Proving Temple's hypothesis for ¹A₁, ³T₂ and ¹T₂ in two electrons on charges 1, 1/2, 1/2, 1/2 and 1/2 (centred tetrahedron, R = 3 bohr)

Two electrons move in the continuum around fixed point charges: X(2), X(3), X(4) and X(5) form a regular tetrahedron, at a distance R from X(1) at its centre, where R = 3. In atomic units Ĥ = h₁ + h₂ + 1/r₁₂, with h = −∇²/2 − 1/r_X(1) − (1/2)/r_X(2) − (1/2)/r_X(3) − (1/2)/r_X(4) − (1/2)/r_X(5). Energies omit the Coulomb energy among the centres, 4·(1/2)/3 + 6·(1/4)/4.899 ≈ 0.973. The point group is Td, with X(1) at (0, 0, 0) and X(2) at (1.73, 1.73, 1.73) and the others placed by symmetry. In each of the sectors ¹A₁ (totally symmetric), ³T₂ (transforming like z) and ¹T₂, the levels are E₀ ≤ E₁ ≤ …, with each multiplet counted once. How much repulsion must a bound on E₁ keep for Temple's inequality to bound E₀?

Bounds are rounded outwards (lower ones and ρ down, upper ones up). Gaps and widths come from the printed numbers, and the gaps are rounded up.

For a normalized ψ of K symmetrized correlated Gaussians, λ = ⟨Ĥ⟩ is an upper bound and r = (Ĥ − λ)ψ is the residual. If λ < ρ ≤ E₁, then (Ĥ − E₀)(Ĥ − ρ) ≥ 0, which gives Temple's E₀ ≥ λ − ‖r‖²/(ρ − λ). Even with half its kinetic energy, h is certified to stay above −1.79. So with T the electrons' kinetic energy and any s > 0, Ĥ + c ≥ (T + s)/2 for c = 3.58 + s/2. Dividing the product by Ĥ + c discounts the residual's short wavelengths, and gives the weighted bound E₀ ≥ λ − μ(ρ + c)/(ρ − λ) for a certified μ ≥ 2⟨r|(T + s)⁻¹|r⟩. Both norms are rounded up far enough to cover the rounding of λ.

The states of h below −0.2 are counted by the eigenvalues above 1 of its Birman–Schwinger kernel. Expanding that in 1425 Sturmians, with a bound on the rest, shows that eigenvalue number 31 is at most 0.976, so there are only 30: 5×a₁ + 6×t₂ + 2×e + t₁. Gaussian orbitals |i⟩ approximate those, and 2×a₁ + 2×t₂ + e more, marked °, allow for correlation. Bounds on their residuals prove h ≥ Σ eᵢ|i⟩⟨i| − 0.2(1 − P), where P projects on all 40. These are the main ones used below, with their radius about the centre of charge, their mean inverse distance from each kind of centre (which shows where they sit) and their e:

orbital | √⟨r²⟩ | ⟨1/r_X(1)⟩ | ⟨1/r_X(2)⟩ | e
1a₁ | 1.67 | 1.01 | 0.34 | −1.1653
1t₂ | 3.22 | 0.38 | 0.33 | −0.7054
2a₁ | 3.81 | 0.49 | 0.30 | −0.6179
2t₂ | 4.29 | 0.28 | 0.27 | −0.4596
3t₂ | 6.2 | 0.23 | 0.19 | −0.3616
3a₁ | 6.9 | 0.22 | 0.19 | −0.3363
4a₁ | 6.2 | 0.21 | 0.20 | −0.2937
4t₂ | 6.8 | 0.18 | 0.17 | −0.2761
5t₂ | 8.2 | 0.16 | 0.15 | −0.2573
6a₁° | 4.7 | 0.48 | 0.36 | −0.1598
7t₂° | 6.0 | 0.31 | 0.29 | −0.1280
7a₁° | 5.9 | 0.86 | 0.29 | −0.0367

Without repulsion a configuration has its bare energy, the sum of its e. A state with an electron outside P is only known to lie above −1.1653 − 0.2 = −1.3653, a ceiling on every bound from these orbitals. Bazley's projection restores part of the repulsion: by Cauchy–Schwarz, 1/r₁₂ is at least the operator that is (Q r₁₂ Q)⁻¹ on a set Q of configurations and 0 elsewhere, so that replacement lowers every level. A bound is set either by an eigenvalue of the matrix inside Q or by something left outside. Q starts from the lowest two configurations. Each later step adds the lowest one outside if that holds the bound down, and otherwise the one that gains most at that step. The first few give a certificate: with their bare energies D on a diagonal and a rounded matrix M ≥ Q r₁₂ Q, completing squares in D + M⁻¹ − x leaves as many negative ones as there are eigenvalues below x. That is done with the exact M⁻¹ and shown rounded, without terms under 0.0005, and rounding M and x can leave it a little below the table's row for the same configurations. The conclusions use each table's last row, and not these short certificates. Each table also shows how far below λ the two bounds on E₀ fall with that ρ, rounded up.

¹A₁ has 7·8/2 (a₁⊗a₁) + 8·9/2 (t₂⊗t₂) + 3·4/2 (e⊗e) + 1·2/2 (t₁⊗t₁) = 71 configurations. With K = 64 (57 s), λ = −1.8136515, ‖r‖² = 0.0140, s = 1, c = 4.08 and μ = 6.62×10⁻⁶.

added to Q | its bare energy | ρ set by | ρ | ρ − λ | Temple gap | weighted gap
nothing |  | 1a₁ 2a₁ | −1.784 | 0.0296515 | 0.473 | 0.0005127
(1a₁)² | −1.1653 − 1.1653 = −2.3306 | 1a₁ 2a₁ | −1.784 | 0.0296515 | 0.473 | 0.0005127
1a₁ 2a₁ | −1.1653 − 0.6179 = −1.7832 | 1a₁ 3a₁ | −1.502 | 0.3116515 | 0.0450 | 0.0000548
1a₁ 3a₁ | −1.1653 − 0.3363 = −1.5016 | Q's matrix | −1.469 | 0.3446515 | 0.0407 | 0.0000502
1a₁ 7a₁° | −1.1653 − 0.0367 = −1.2020 | Q's matrix | −1.466 | 0.3476515 | 0.0403 | 0.0000498
(2a₁)² | −0.6179 − 0.6179 = −1.2358 | Q's matrix | −1.464 | 0.3496515 | 0.0401 | 0.0000496
1a₁ 6a₁° | −1.1653 − 0.1598 = −1.3251 | Q's matrix | −1.463 | 0.3506515 | 0.0400 | 0.0000495
all 71 |  | Q's matrix | −1.452 | 0.3616515 | 0.0388 | 0.0000482

Dropping the repulsion already gives ρ > λ. For the first three, with x = −1.47:

rows of M | rows of M⁻¹, to four decimals | diagonal of D + M⁻¹ − x
2.13  −0.77  −0.17 | 0.5125  0.1127  0.0291 | −0.3481
−0.77  3.75  −0.96 | 0.1127  0.3016  0.0460 | −0.0116
−0.17  −0.96  6.71 | 0.0291  0.0460  0.1564 | 0.1248

The quadratic form is about −0.348(v₁ − 0.324v₂ − 0.084v₃)² + 0.127(v₃ + 0.436v₂)² + 0.0007v₂². Outside Q nothing is below 1a₁ 4a₁ at −1.4590, so E₁ ≥ −1.47, against the table's −1.469.

³T₂ has 7·8 (a₁⊗t₂) + 8·7/2 (t₂⊗t₂) + 8·3 (t₂⊗e) + 8·1 (t₂⊗t₁) + 3·1 (e⊗t₁) = 119 configurations. With K = 128 (87 s), λ = −1.5761401, ‖r‖² = 0.00580, s = 1, c = 4.08 and μ = 4.02×10⁻⁶.

added to Q | its bare energy | ρ set by | ρ | ρ − λ | Temple gap | weighted gap
nothing |  | 1a₁ 2t₂ | −1.625 | −0.0488599 | no bound | no bound
1a₁ 1t₂ | −1.1653 − 0.7054 = −1.8707 | Q's matrix | −1.594 | −0.0178599 | no bound | no bound
1a₁ 2t₂ | −1.1653 − 0.4596 = −1.6249 | 1a₁ 3t₂ | −1.527 | 0.0491401 | 0.119 | 0.0002089
1a₁ 3t₂ | −1.1653 − 0.3616 = −1.5269 | 1a₁ 4t₂ | −1.442 | 0.1341401 | 0.0433 | 0.0000791
1a₁ 4t₂ | −1.1653 − 0.2761 = −1.4414 | 1a₁ 5t₂ | −1.423 | 0.1531401 | 0.0379 | 0.0000698
1a₁ 5t₂ | −1.1653 − 0.2573 = −1.4226 | Q's matrix | −1.398 | 0.1781401 | 0.0326 | 0.0000606
1a₁ 7t₂° | −1.1653 − 0.1280 = −1.2933 | Q's matrix | −1.397 | 0.1791401 | 0.0324 | 0.0000603
all 119 |  | Q's matrix | −1.393 | 0.1831401 | 0.0317 | 0.0000590

In this order it takes two configurations to lift ρ above λ. For the first three, with x = −1.397:

rows of M | rows of M⁻¹, to four decimals | diagonal of D + M⁻¹ − x
3.62  −0.10  −0.74 | 0.2836  0.0080  0.0348 | −0.1901
−0.10  4.35  −0.18 | 0.0080  0.2304  0.0078 | 0.0025
−0.74  −0.18  6.07 | 0.0348  0.0078  0.1692 | 0.0393

The quadratic form is about −0.190(v₁ − 0.042v₂ − 0.183v₃)² + 0.0457(v₃ + 0.203v₂)² + 0.0009v₂². Outside Q nothing is below 1a₁ 4t₂ at −1.4414, so E₁ ≥ −1.4414.

¹T₂ has 7·8 (a₁⊗t₂) + 8·9/2 (t₂⊗t₂) + 8·3 (t₂⊗e) + 8·1 (t₂⊗t₁) + 3·1 (e⊗t₁) + 1·2/2 (t₁⊗t₁) = 128 configurations. With K = 128 (83 s), λ = −1.532228, ‖r‖² = 0.00909, s = 1, c = 4.08 and μ = 6.89×10⁻⁶.

added to Q | its bare energy | ρ set by | ρ | ρ − λ | Temple gap | weighted gap
nothing |  | 1a₁ 2t₂ | −1.625 | −0.092772 | no bound | no bound
1a₁ 1t₂ | −1.1653 − 0.7054 = −1.8707 | Q's matrix | −1.551 | −0.018772 | no bound | no bound
1a₁ 2t₂ | −1.1653 − 0.4596 = −1.6249 | 1a₁ 3t₂ | −1.527 | 0.005228 | 1.74 | 0.003365
1a₁ 3t₂ | −1.1653 − 0.3616 = −1.5269 | 1a₁ 4t₂ | −1.442 | 0.090228 | 0.101 | 0.000202
1a₁ 4t₂ | −1.1653 − 0.2761 = −1.4414 | 1a₁ 5t₂ | −1.423 | 0.109228 | 0.0833 | 0.000168
1a₁ 5t₂ | −1.1653 − 0.2573 = −1.4226 | (1t₂)² | −1.411 | 0.121228 | 0.0750 | 0.000152
(1t₂)² | −0.7054 − 0.7054 = −1.4108 | Q's matrix | −1.396 | 0.136228 | 0.0668 | 0.000136
all 128 |  | Q's matrix | −1.392 | 0.140228 | 0.0649 | 0.000133

In this order it takes two configurations to lift ρ above λ. For the first three, with x = −1.395:

rows of M | rows of M⁻¹, to four decimals | diagonal of D + M⁻¹ − x
3.14  −0.20  −0.91 | 0.3345  0.0181  0.0513 | −0.1412
−0.20  4.30  −0.21 | 0.0181  0.2339  0.0109 | 0.0040
−0.91  −0.21  6.01 | 0.0513  0.0109  0.1745 | 0.0426

The quadratic form is about −0.141(v₁ − 0.128v₂ − 0.363v₃)² + 0.0613(v₃ + 0.285v₂)² + 0.0014v₂². Outside Q nothing is below 1a₁ 4t₂ at −1.4414, so E₁ ≥ −1.4414.

Below, E₀ is enclosed by λ and the smallest gap. Separate Ritz calculations bound E₁ from above. The width of E₀'s enclosure is given relative to the ionization energy (the ion's ground energy, from a separate trial function, less this level's upper bound: −1.165 + 1.813 = 0.648 for ¹A₁, −1.165 + 1.576 = 0.411 for ³T₂, −1.165 + 1.532 = 0.367 for ¹T₂).

sector | leading configurations of E₀ → E₁ (uncertified) | E₀ | width | E₁ | E₁ − E₀
¹A₁ | (1a₁)² (83%) → 1a₁ 2a₁ (54%) | [−1.8136997, −1.8136515] | 0.0074% | [−1.452, −1.437] | [0.361, 0.377]
³T₂ | 1a₁ 1t₂ (94%) → 1a₁ 2t₂ (82%) | [−1.5761991, −1.5761401] | 0.014% | [−1.393, −1.388] | [0.183, 0.189]
¹T₂ | 1a₁ 1t₂ (85%) → 1a₁ 2t₂ (76%) | [−1.532361, −1.532228] | 0.036% | [−1.392, −1.387] | [0.140, 0.146]

The second Ritz value of ψ's Gaussians, −1.429 in ¹A₁, −1.374 in ³T₂ and −1.361 in ¹T₂, is above E₁ and would be a false ρ. The lowest triplet is ³T₂, as the same methods give ³A₁ ≥ −1.5184, ³E ≥ −1.3729 and at least −1.3653 in every other sector.